Choosing operators to bound an observable: the out-of-plane π electrons of the molecule CC#CN=O with its C1–C2 bond stretched to 3.05 Å

The molecule C₃H₃NO (SMILES CC#CN=O, with its heavy atoms numbered from the left), with its C1–C2 bond stretched from 1.43 to 3.05 Å. Bond lengths in Å: C2–C3, N–O 1.22. We keep 4 electrons in 4 localized RHF/6-31G orbitals, and freeze the other 32. Filled in the mean field: 1 = π(N–O), 2 = π(C2–C3). Empty: 3 = π*(N–O), 4 = π*(C2–C3).

Let a_p and b_p remove an up and a down electron from orbital p, and E_pq = a_p†a_q + b_p†b_q. Then H = Σ h_pq E_pq + ½ Σ (pq|rs) (E_pq E_rs − δ_qr E_ps) is defined by these rounded integrals, with h_pq = h_qp and (pq|rs) = (qp|rs) = (rs|pq). Any others are set to zero. That can drop small repulsion integrals, apart from their mean field, which we add to h. With that and the rounding, this H is only a model of the active space. Energies are in millihartree.
h11 = −1569, h22 = −1364, h33 = −1238, h44 = −885, h12 = −112, h13 = −16, h14 = −34, h23 = −55, h24 = 136, h34 = 104
(11|11) = 564, (11|22) = 255, (11|33) = 521, (11|44) = 221, (22|22) = 454, (22|33) = 320, (22|44) = 443, (33|33) = 577, (33|44) = 263, (44|44) = 515
(12|12) = 19, (13|13) = 164, (14|14) = 18, (23|23) = 50, (24|24) = 116, (34|34) = 18
(11|12) = 26, (11|13) = −77, (11|14) = 58, (11|23) = 69, (11|24) = −47, (11|34) = −35, (22|12) = −7, (22|13) = 58, (22|14) = −22, (22|23) = −50, (22|24) = −38, (22|34) = 41, (33|12) = 48, (33|13) = 35, (33|14) = 38, (33|23) = 77, (33|24) = −69, (33|34) = −12, (44|12) = −27, (44|13) = 35, (44|14) = −39, (44|23) = −57, (44|24) = 43, (44|34) = 31
(12|13) = 34, (12|14) = 3, (12|23) = 23, (12|24) = −19, (13|14) = −32, (13|23) = 15, (13|24) = −12, (13|34) = 27, (14|23) = 11, (14|24) = −22, (14|34) = −8, (23|24) = 6, (23|34) = −20, (24|34) = −23

E₀ is the lowest energy of this finite-basis H for 4 electrons with total spin 0. ⟨H⟩ is linear in the moments γ_pq = ⟨E_pq⟩ and Γ(pq|rs) = ⟨E_pq E_rs⟩ − δ_qr γ_ps, the spin-free one- and two-electron reduced density matrices (RDMs). As H is real, we can take the state to be real, with γ_pq = γ_qp and Γ(pq|rs) = Γ(rs|pq) = Γ(qp|sr). Minimizing ⟨H⟩ over all values of the moments that meet a chosen set of necessary conditions is a semidefinite program, and gives a lower bound (the variational 2-RDM method, or bootstrap).

Our operators are the excitations E_pq, the triplet excitations M_pq = √6 b_p†a_q, the singlet pairs S_pq = b_q a_p + b_p a_q, the triplet pairs T_pq = √6 a_q a_p, the hole pairs S† and T†, and c_p = √2 a_p and c†. The square roots only clear fractions. Averaging a state over all directions of its spin leaves γ and Γ unchanged, so we always do so, for trial states too. Then γ and Γ determine the averages of our operators' products. Normal ordering gives
⟨S_pq†S_rs⟩ = Γ(pr|qs) + Γ(ps|qr)
For holes, add 2δ_pq w_rs + 2δ_rs w_pq − δ_ps w_rq − δ_rq w_ps to each Γ(pq|rs), where w = δ − γ.

The N-representability conditions that we impose are:
- Sum rules, two for the number of electrons and one for the total spin: Σ γ_pp = 4, Σ_r Γ(pq|rr) = 3γ_pq and Σ_r Γ(pr|rq) = 0.
- Box bounds: 0 ≤ γ_pp ≤ 2, 0 ≤ Γ(pp|qq) ≤ 4, and any other γ is within ±1 and Γ within ±2.
- ⟨A†A⟩ ≥ 0 for each single operator A above.
- The square O†O has ⟨O†O⟩ ≥ 0 for every real combination O of the operators in a chosen basis, so that their moment matrix ⟨A†B⟩ is positive semidefinite. It has a block for each type of operator, and the constant 1 counts as type E. Complete blocks give the P (S, T), Q (S†, T†) and G (E, M) conditions.

This H is small enough to diagonalize, so we do that first. To make a trial state, we take the main kets of the exact lowest state, and optimize and round their amplitudes. This trial state, which we don't normalize, gives an upper bound. In its kets, pq creates the singlet pair a_p†b_q† + a_q†b_p†, and pp creates a_p†b_p†.
ψ = 200|11 22⟩ − 43|22 33⟩ − 29|11 44⟩ + 15|22 34⟩ − 10|12 44⟩ + 9|13 22⟩ − 8|14 23⟩ + 7|33 44⟩ + 6|11 24⟩ − 6|11 33⟩ − 6|14 22⟩ − 6|22 44⟩ − 3|11 23⟩ − 2|13 24⟩ − 2|13 44⟩ + 2|23 44⟩ − 2|24 33⟩
Its energy is U ≈ −3928.830, and its correlation energy, counted from its first ket, is 63. The orbitals hold 1.88, 1.95, 0.11 and 0.07 electrons, each rounded separately. By the gap we mean U minus the lower bound, and by a gain or loss a rise or fall of the lower bound. We also solve with complete blocks beforehand, and use that bound and E₀ to judge our progress and decide when to stop.

We want to bound X = Γ(13|13) in the lowest state with this number and spin. It is twice the amplitude for moving a pair between orbitals 1 and 3, and is −0.401 in ψ. That lowest state has ⟨H⟩ ≤ U, so we add that to the conditions, and find the least and the greatest X that they allow. We start from 45 operators, and drop 9 that add little to the energy's bound. That gives this basis:
Block E: all but E22
Block M: all but M22
Block T†: all but T12†

We first find the interval that complete blocks allow, so that we can stop if ours gets nearly as narrow. At each step we look for single operators or groups of up to three that would rule out the solution at either end, and shortlist them by cheap estimates that use ψ. We try each candidate by solving for both ends again, and keep the one that narrows the interval most per operator. Those that we show or work through are picked afterwards: the winner, the best for each end and for the energy, and a sample that favours the better ones. We give each with the lowest eigenvalue that its block would have at each end's solution, and with what it would gain for the energy's own lower bound. The ends are rounded outwards, and their rises and falls follow from the rounded ends. Choices are made before rounding, and ties or very near ties are broken arbitrarily. Gains, losses and computed bounds follow from the rounded gaps, so a very small gain or loss shows as zero. Moments, matrix entries, weights and other diagnostics are each rounded from unrounded values, so they can disagree in the last digits, or show as zero when small. Numbers are computed in floating point unless they are called proved. Proved bounds are also rounded outwards, and the proof rounds U up. By the minimizer we mean the optimal moments, taken near their analytic centre if they aren't unique.

Step 1. Now −0.609 ≤ X ≤ −0.187, and the gap is 12.55. We try 8 candidates, and show 5.
The solution with the least X has Γ(23|23) = −0.34 (−0.06 in ψ; coefficient 50 in ⟨H⟩, counting every term with this moment), Γ(22|22) = 1.873 (1.93 in ψ), γ22 = 1.905, γ33 = 0.25, γ44 = 0.09, Γ(24|24) = −0.35, Γ(33|33) = 0.22, Γ(34|34) = 0.00 and Γ(44|44) = 0.05. For O = S22† + 0.2 S33† + 0.2 S44†,
⟨O†O⟩ = [4 − 4γ22 + 2Γ(22|22)] + 0.04[4 − 4γ33 + 2Γ(33|33)] + 0.04[4 − 4γ44 + 2Γ(44|44)] + 0.8Γ(23|23) + 0.8Γ(24|24) + 0.16Γ(34|34) = 0.126 + 0.138 + 0.150 − 0.272 − 0.280 + 0.000 = −0.138, against 0.12 in ψ.
add | eigenvalue at the least X | at the greatest | rise of the least X | fall of the greatest | gain for the energy
S11, S33, S44 | −0.19 | 0.037 | 0.005 | 0.000 | 0.11
S12, S22, S44 | −0.025 | −0.039 | 0.003 | 0.013 | 0.88
S22, S33, S44 | −0.064 | −0.074 | 0.005 | 0.009 | 1.14
S11†, S33†, S34† | −0.034 | −0.055 | 0.003 | 0.009 | 1.08
S22†, S33†, S44† | −0.13 | −0.069 | 0.020 | 0.018 | 2.45
We keep S22†, S33† and S44†.

Step 2. Now −0.589 ≤ X ≤ −0.205, and the gap is 10.10. We try 16 candidates, and show 8.
The solution with the least X has Γ(14|14) = −0.22 (−0.06 in ψ; coefficient 18 in ⟨H⟩), Γ(24|24) = −0.323 (−0.28 in ψ; coefficient 116 in ⟨H⟩), Γ(11|11) = 1.73, Γ(12|12) = 0.01, Γ(22|22) = 1.89 and Γ(44|44) = 0.050. For O = S44 + 0.2 S22 + 0.1 S11,
⟨O†O⟩ = 2Γ(44|44) + 0.08Γ(22|22) + 0.02Γ(11|11) + 0.8Γ(24|24) + 0.4Γ(14|14) + 0.08Γ(12|12) = 0.100 + 0.151 + 0.035 − 0.258 − 0.088 + 0.001 = −0.059, against 0.051 in ψ.
add | at the least | at the greatest | rise | fall | energy
S11, S22, S44 | −0.065 | −0.014 | 0.003 | 0.000 | 0.19
S23, S24 | −0.0013 | −0.0053 | 0.000 | 0.001 | 0.10
S11† | −0.19 | −0.016 | 0.010 | 0.001 | 0.74
S11†, S13† | −0.20 | −0.027 | 0.022 | 0.003 | 1.13
S11†, S13†, S34† | −0.21 | −0.061 | 0.029 | 0.019 | 2.16
S13† | −0.071 | −0.00018 | 0.006 | 0.000 | 0.23
S23† | −0.024 | −0.0048 | 0.004 | 0.001 | 0.32
S24† | −0.00040 | −0.0020 | 0.000 | 0.000 | 0.04
We keep S11†, S13† and S34†.

Step 3. Now −0.560 ≤ X ≤ −0.224, and the gap is 7.94. We try 11 candidates, and show 8.
The solution with the greatest X has Γ(23|23) = −0.19 (−0.06 in ψ; coefficient 50 in ⟨H⟩), Γ(33|33) = 0.031 (0.09 in ψ), Γ(34|34) = −0.001 (0.020 in ψ; coefficient 18 in ⟨H⟩), Γ(22|22) = 1.90, Γ(24|24) = −0.31 and Γ(44|44) = 0.046. For O = S44 + 0.8 S33 + 0.2 S22,
⟨O†O⟩ = 2Γ(44|44) + 1.28Γ(33|33) + 0.08Γ(22|22) + 3.2Γ(34|34) + 0.8Γ(24|24) + 0.64Γ(23|23) = 0.092 + 0.040 + 0.152 − 0.003 − 0.248 − 0.122 = −0.089, against 0.18 in ψ.
add | at the least | at the greatest | rise | fall | energy
S11, S22, S33 | −0.023 | −0.026 | 0.005 | 0.003 | 0.81
S11, S33 | −0.0019 | 0.010 | 0.000 | 0.000 | 0.03
S22, S33, S44 | −0.0029 | −0.055 | 0.000 | 0.007 | 0.09
S23, S24 | −0.0013 | −0.0039 | 0.000 | 0.001 | 0.06
S12† | −0.00089 | −0.0021 | 0.001 | 0.000 | 0.01
S14† | −0.019 | −0.012 | 0.014 | 0.011 | 1.21
S23† | −0.0031 | −0.0030 | 0.001 | 0.001 | 0.06
S24† | −0.030 | −0.013 | 0.006 | 0.002 | 0.39
We keep S14†, which puts a singlet pair into π(N–O) and π*(C2–C3).

Step 4. Now −0.546 ≤ X ≤ −0.235, and the gap is 6.73. We try 10 candidates, and show 6.
The solution with the greatest X has Γ(33|33) = 0.031 (0.09 in ψ), Γ(23|23) = −0.189 (−0.06 in ψ; coefficient 50 in ⟨H⟩), Γ(11|11) = 1.93, Γ(12|12) = 0.03, Γ(13|13) = −0.236 and Γ(22|22) = 1.91. For O = S33 + 0.1 S11 + 0.1 S22,
⟨O†O⟩ = 2Γ(33|33) + 0.02Γ(11|11) + 0.02Γ(22|22) + 0.4Γ(13|13) + 0.4Γ(23|23) + 0.04Γ(12|12) = 0.062 + 0.039 + 0.038 − 0.094 − 0.076 + 0.001 = −0.030, against 0.070 in ψ.
add | at the least | at the greatest | rise | fall | energy
S11, S22, S33 | −0.027 | −0.031 | 0.008 | 0.007 | 1.05
S12, S22, S44 | −0.014 | −0.031 | 0.001 | 0.009 | 0.44
S22, S44 | 0.011 | −0.0044 | 0.000 | 0.000 | 0.00
S12† | −0.016 | −0.0072 | 0.002 | 0.001 | 0.32
S24† | −0.017 | −0.0052 | 0.003 | 0.002 | 0.24
T12† | −0.00019 | −0.00015 | 0.000 | 0.000 | 0.04
We keep S11, S22 and S33.

Step 5. Now −0.538 ≤ X ≤ −0.242, and the gap is 5.68. We try 12 candidates, and show 9.
The solution with the greatest X has Γ(23|23) = −0.168 (−0.06 in ψ; coefficient 50 in ⟨H⟩), Γ(33|33) = 0.045 (0.09 in ψ), Γ(34|34) = 0.001 (0.020 in ψ; coefficient 18 in ⟨H⟩), Γ(11|11) = 1.92, Γ(12|12) = 0.03, Γ(13|13) = −0.24, Γ(14|14) = −0.02, Γ(22|22) = 1.91, Γ(24|24) = −0.308 and Γ(44|44) = 0.050. For O = S33 + S44 + 0.2 S22 + 0.1 S11,
⟨O†O⟩ = 2Γ(33|33) + 2Γ(44|44) + 0.08Γ(22|22) + 0.02Γ(11|11) + 4Γ(34|34) + 0.8Γ(23|23) + 0.4Γ(13|13) + 0.8Γ(24|24) + 0.4Γ(14|14) + 0.08Γ(12|12) = 0.381 (diagonal) − 0.478 (cross terms) = −0.097, against 0.10 in ψ.
add | at the least | at the greatest | rise | fall | energy
S12 | −0.00027 | −0.0019 | 0.001 | 0.001 | 0.04
S13 | −0.00052 | −0.0054 | 0.001 | 0.002 | 0.05
S14 | −0.00049 | −0.0042 | 0.001 | 0.002 | 0.06
S23 | −0.00066 | −0.0037 | 0.001 | 0.002 | 0.04
S24 | −0.010 | −0.014 | 0.002 | 0.005 | 0.15
S44 | −0.024 | −0.053 | 0.002 | 0.012 | 0.32
S12†, S23† | −0.014 | −0.014 | 0.005 | 0.007 | 0.39
S24† | −0.021 | −0.0075 | 0.004 | 0.004 | 0.22
T12† | −0.000076 | −0.00022 | 0.000 | 0.001 | 0.04
We keep S44, which takes a singlet pair from π*(C2–C3).

Step 6. Now −0.536 ≤ X ≤ −0.254, and the gap is 5.36. We try 16 candidates, and show 6.
The solution with the greatest X has Γ(24|44) = −0.0159 (−0.0130 in ψ; coefficient 86 in ⟨H⟩) and Γ(22|44) = 0.033 (0.043 in ψ). For A = S24, B = S44, C = S14 and D = S22,
⟨A†A⟩ = Γ(22|44) + Γ(24|42) = 0.017
⟨A†B⟩ = 2Γ(24|44) = −0.0317, ⟨B†B⟩ = 2Γ(44|44) = 0.104
⟨A†C⟩ = Γ(12|44) + Γ(14|42) = 0.023, ⟨B†C⟩ = 2Γ(14|44) = 0.009, ⟨C†C⟩ = Γ(11|44) + Γ(14|41) = 0.060
⟨A†D⟩ = 2Γ(22|24) = 0.091, ⟨B†D⟩ = 2Γ(24|24) = −0.595, ⟨C†D⟩ = 2Γ(12|42) = −0.02, ⟨D†D⟩ = 2Γ(22|22) = 3.82
So O = A + 0.9B − 0.4C + 0.1D has ⟨O†O⟩ = −0.020, against 0.0073 in ψ.
add | at the least | at the greatest | rise | fall | energy
S12 | −0.0017 | −0.013 | 0.000 | 0.002 | 0.04
S14, S24 | −0.016 | −0.024 | 0.001 | 0.009 | 0.23
S34 | −0.013 | −0.010 | 0.001 | 0.001 | 0.16
S12†, S23†, S24† | −0.026 | −0.013 | 0.010 | 0.011 | 0.85
S24† | −0.018 | −0.0074 | 0.002 | 0.003 | 0.19
T12† | −0.00025 | −0.00017 | 0.000 | 0.000 | 0.04
We keep S12†, S23† and S24†.

Step 7. Now −0.526 ≤ X ≤ −0.265, and the gap is 4.51. We try 12 candidates, and show 8.
The solution with the greatest X has Γ(33|33) = 0.05 (0.09 in ψ). For A = S33, B = S23, C = S11 and D = S22,
⟨A†A⟩ = 2Γ(33|33) = 0.0927
⟨A†B⟩ = 2Γ(23|33) = −0.0180, ⟨B†B⟩ = Γ(22|33) + Γ(23|32) = 0.055
⟨A†C⟩ = 2Γ(13|13) = −0.530, ⟨B†C⟩ = 2Γ(12|13) = −0.010, ⟨C†C⟩ = 2Γ(11|11) = 3.83
⟨A†D⟩ = 2Γ(23|23) = −0.267, ⟨B†D⟩ = 2Γ(22|23) = 0.034, ⟨C†D⟩ = 2Γ(12|12) = 0.05, ⟨D†D⟩ = 2Γ(22|22) = 3.84
So O = A + 0.3B + 0.14C + 0.07D has ⟨O†O⟩ = −0.0035, against 0.038 in ψ.
add | at the least | at the greatest | rise | fall | energy
S14 | −0.000029 | −0.0034 | 0.000 | 0.001 | 0.04
S14, S24 | −0.0094 | −0.023 | 0.001 | 0.008 | 0.25
S14, S24, S34 | −0.012 | −0.024 | 0.003 | 0.011 | 0.40
S23 | −0.00028 | −0.0034 | 0.000 | 0.001 | 0.05
S23, S24 | −0.0091 | −0.015 | 0.003 | 0.011 | 0.42
S24 | −0.0051 | −0.014 | 0.001 | 0.003 | 0.13
S34 | −0.0058 | −0.0067 | 0.001 | 0.001 | 0.13
T12† | 0 | −0.00034 | 0.000 | 0.000 | 0.01
We keep S23 and S24.

Step 8. Now −0.523 ≤ X ≤ −0.276, and the gap is 4.09. We try 5 candidates.
The solution with the greatest X has Γ(34|44) = −0.0146 (−0.008 in ψ; coefficient 62 in ⟨H⟩), Γ(24|24) = −0.291 (−0.279 in ψ; coefficient 116 in ⟨H⟩), Γ(22|22) = 1.93, Γ(23|24) = 0.007, Γ(33|44) = 0.036, Γ(34|43) = 0.001 and Γ(44|44) = 0.0508. For O = S44 + 0.7 S34 + 0.15 S22,
⟨O†O⟩ = 2Γ(44|44) + 0.49[Γ(33|44) + Γ(34|43)] + 0.045Γ(22|22) + 2.8Γ(34|44) + 0.6Γ(24|24) + 0.42Γ(23|24) = 0.1016 + 0.0181 + 0.0869 − 0.0409 − 0.1746 + 0.0029 = −0.0060, against 0.011 in ψ.
add | at the least | at the greatest | rise | fall | energy
S12 | −0.0016 | −0.011 | 0.000 | 0.004 | 0.06
S13 | −0.0025 | −0.0045 | 0.000 | 0.002 | 0.12
S14 | −0.0026 | −0.0076 | 0.000 | 0.003 | 0.05
S34 | −0.015 | −0.016 | 0.006 | 0.007 | 0.40
T12† | −0.00050 | −0.0017 | 0.000 | 0.001 | 0.04
We keep S34, which takes a singlet pair from π*(N–O) and π*(C2–C3).

Step 9. Now −0.517 ≤ X ≤ −0.283, and the gap is 3.69. We try 4 candidates.
The solution with the greatest X has Γ(24|24) = −0.291 (−0.279 in ψ; coefficient 116 in ⟨H⟩), Γ(14|24) = 0.104 (0.090 in ψ; coefficient −44 in ⟨H⟩), Γ(11|22) = 3.75, Γ(12|21) = −1.87, Γ(12|22) = 0.01, Γ(22|22) = 1.93 and Γ(44|44) = 0.0519. For O = S44 + 0.15 S22 − 0.1 S12,
⟨O†O⟩ = 2Γ(44|44) + 0.045Γ(22|22) + 0.01[Γ(11|22) + Γ(12|21)] + 0.6Γ(24|24) − 0.4Γ(14|24) − 0.06Γ(12|22) = 0.1038 + 0.0869 + 0.0188 − 0.1746 − 0.0416 − 0.0006 = −0.0073, against 0.0052 in ψ.
add | at the least | at the greatest | rise | fall | energy
S12 | −0.0058 | −0.011 | 0.002 | 0.007 | 0.27
S13 | −0.011 | −0.010 | 0.002 | 0.001 | 0.12
S14 | −0.0064 | −0.010 | 0.002 | 0.005 | 0.23
T12† | −0.000001 | −0.00023 | 0.000 | 0.000 | 0.01
We keep S12, which takes a singlet pair from π(N–O) and π(C2–C3).

We have added 18 operators. We stop here, because little is left to gain in this way. A greedy search for the energy's bound, in which we allow larger groups, would have added the same ones.
basis | least X | greatest X | energy's gap
chosen for X | −0.515 | −0.290 | 3.42
complete | −0.512 | −0.298 | 3.15

For a proof, we bound H + fX from below with our basis, where 1/|f| is about the multiplier of the energy condition at each end. The certificates, rounded to rational numbers and verified in exact arithmetic, prove that in every state with this number and spin:
⟨H⟩ + 66X ≥ −3962.79, so ⟨H⟩ ≤ −3928.82 gives X ≥ −0.515.
⟨H⟩ − 57X ≥ −3912.26, so ⟨H⟩ ≤ −3928.82 gives X ≤ −0.290.
So we have proved −0.515 ≤ X ≤ −0.290 in the lowest state of this H with this number and spin. The exact state from our earlier diagonalization has X ≈ −0.400.